The terms of spin 1/2 of f⁷ with contact repulsion: a test of Hund's first rule by pair counting

Seven spin-½ fermions occupy the 14 states of one l = 3 shell, without spin–orbit coupling. With n_λ the number of pairs of orbital angular momentum λ,
H = 100 n₀ + 27 n₂ + 18 n₄ + 23 n₆,
scaled and rounded from a contact repulsion. Bound E, the lowest of the 72 terms of spin 1/2, and compare it with the term that Hund's rules pick.

Bounds are rounded outwards (lower ones down, upper ones up), and the certificate's collected terms down. Gaps and percentages come from the printed numbers.

Hund's term ⁸S occurs once and contains the determinant with m = 3, …, −3 up. That has n₁ = 3, n₃ = 7 and n₅ = 11, so E(⁸S) = 0. Likewise m = 3, 2, 1, 0 up and m = 3, 2, 1 down is a ²Q state with n₁ = 9/14, n₂ = 23/42, n₃ = 7/2, n₄ ≈ 1.97, n₅ = 131/14 and n₆ = 329/66, so, from the unrounded numbers, E ≤ 164.9.

Minimizing ⟨H⟩ over mean n_λ ≥ 0, under conditions that every state obeys, bounds E from below. Of the 21 pairs, spin 1/2 makes Y = n₁ + n₃ + n₅ = S(S + 1)/2 + 3·7·5/8 = 27/2 triplets. So E ≥ 135.0, at n₁ = 27/2 and n₄ = 15/2. The squares of the charge and spin multipoles of rank k ≤ 6 can't be negative: G_k = 7 + 2 Σ R_k n_λ ≥ 0 and G′_k = 21 + 2 (Σ_(λ odd) − 3 Σ_(λ even)) R_k n_λ ≥ 0, with the 6j symbol R_k = 7(−1)^λ{3 3 λ; 3 3 k}. With v particles unpaired (the seniority), the quasi-spin Casimir gives n₀ = (7 − v)(9 − v)/28. The levels divide into 1 with v = 1, 11 with v = 3, 34 with v = 5 and 26 with v = 7, so n₀ ≤ 12/7.

Each step imposes the violated condition that raises the bound most. Bounds come from the unrounded minima.
1. G₁ = 7 − (12 n₀ + 11 n₁ + 9 n₂ + 6 n₃ + 2 n₄ − 3 n₅ − 9 n₆)/6 is −20.25 there. Imposing G₁ ≥ 0 gains nothing, but moves the minimum to n₃ = 15/2, n₄ = 15/2 and n₅ = 6.
2. G′₄ = 21 − (198 n₀ − 11 n₁ − 99 n₂ + 11 n₃ + 97 n₄ + 17 n₅ + 9 n₆)/33 is −73/11 there. Imposing G′₄ ≥ 0 gives E ≥ 140.8, at n₁ = 201/35, n₄ = 348/55, n₅ = 543/70 and n₆ ≈ 1.17. In its place, G₂ (which was −8.0) would give 135.6.
3. G₃ = 7 − (6 n₀ + 3 n₁ − n₂ − 3 n₃ − n₄ + 3 n₅ − n₆)/3 is −4.00 there. Imposing G₃ ≥ 0 gives E ≥ 141.9, at n₁ = 162/35, n₃ = 2, n₄ = 336/55, n₅ = 481/70 and n₆ ≈ 1.39. In its place, G₆ (which was −1.2) would give 141.0.
4. G₆ = 7 + (1716 n₀ − 1287 n₁ + 715 n₂ − 286 n₃ + 78 n₄ − 13 n₅ + n₆)/858 is −0.157 there. Imposing G₆ ≥ 0 gives E ≥ 141.9, at n₁ = 414/91, n₂ = 4/91, n₃ = 2, n₄ ≈ 6.14, n₅ ≈ 6.95 and n₆ = 29/22.
Now all 13 hold. For a certificate, subtract the conditions with rounded multipliers, collect terms, and give all 21 pairs the lowest coefficient:
H ≥ H − 0.4436 G₁ − 1.577 G′₄ − 0.2218 G₃ − 0.2041 G₆ + 21.88 (Y − 27/2)
≥ −334.584 + 110.384 n₀ + 22.695 n₁ + 22.690 n₂ + 22.695 n₃ + 22.690 n₄ + 22.695 n₅ + 22.690 n₆
≥ −334.584 + 21·22.690 ≥ 141.9.

The best S = 1/2 vector in 119 determinants, with n_λ ≈ 4×10⁻⁶, 2.62, 0.80, 4.56, 4.36, 6.32, 2.34, gives E ≤ 153.9. Its excess of 12.0 over 141.9 comes from the certificate's terms (multiplier times value in the unrounded state), led by 1.577·6.03 for G′₄ (79%), 0.2218·5.13 for G₃ (9%), 0.4436·1.67 for G₁ (6%) and 0.2041·2.52 for G₆ (4%). The other 2% is rounding and smaller terms. The linear program (1 ms) leaves a gap of 7.8% of 153.9, that vector's distance to ⁸S. For O cubic in the fermion operators, O†O + OO† ≥ 0 has no three-body part. These T1 and T2 conditions (90 ms) raise the bound to 150.4 (gap 2.3%).
So 150.4 ≤ E − E(⁸S) ≤ 153.9, with the lower bound from the run with T1 and T2, whose own certificate isn't printed. The terms of spin 1/2 obey Hund's first rule, as the sum rules already show.

Lower and upper bounds on the lowest term of each spin, measured from ⁸S:
S | how many | linear program | + T1, T2 | at most
7/2 | 1 | 0.0 | 0.0 | 0.0
5/2 | 6 | 64.5 | 70.1 | 72.9
3/2 | 40 | 110.7 | 120.3 | 124.5
1/2 | 72 | 141.9 | 150.4 | 153.9
The ground state has S = 7/2, and a change of spin costs at least 70.1.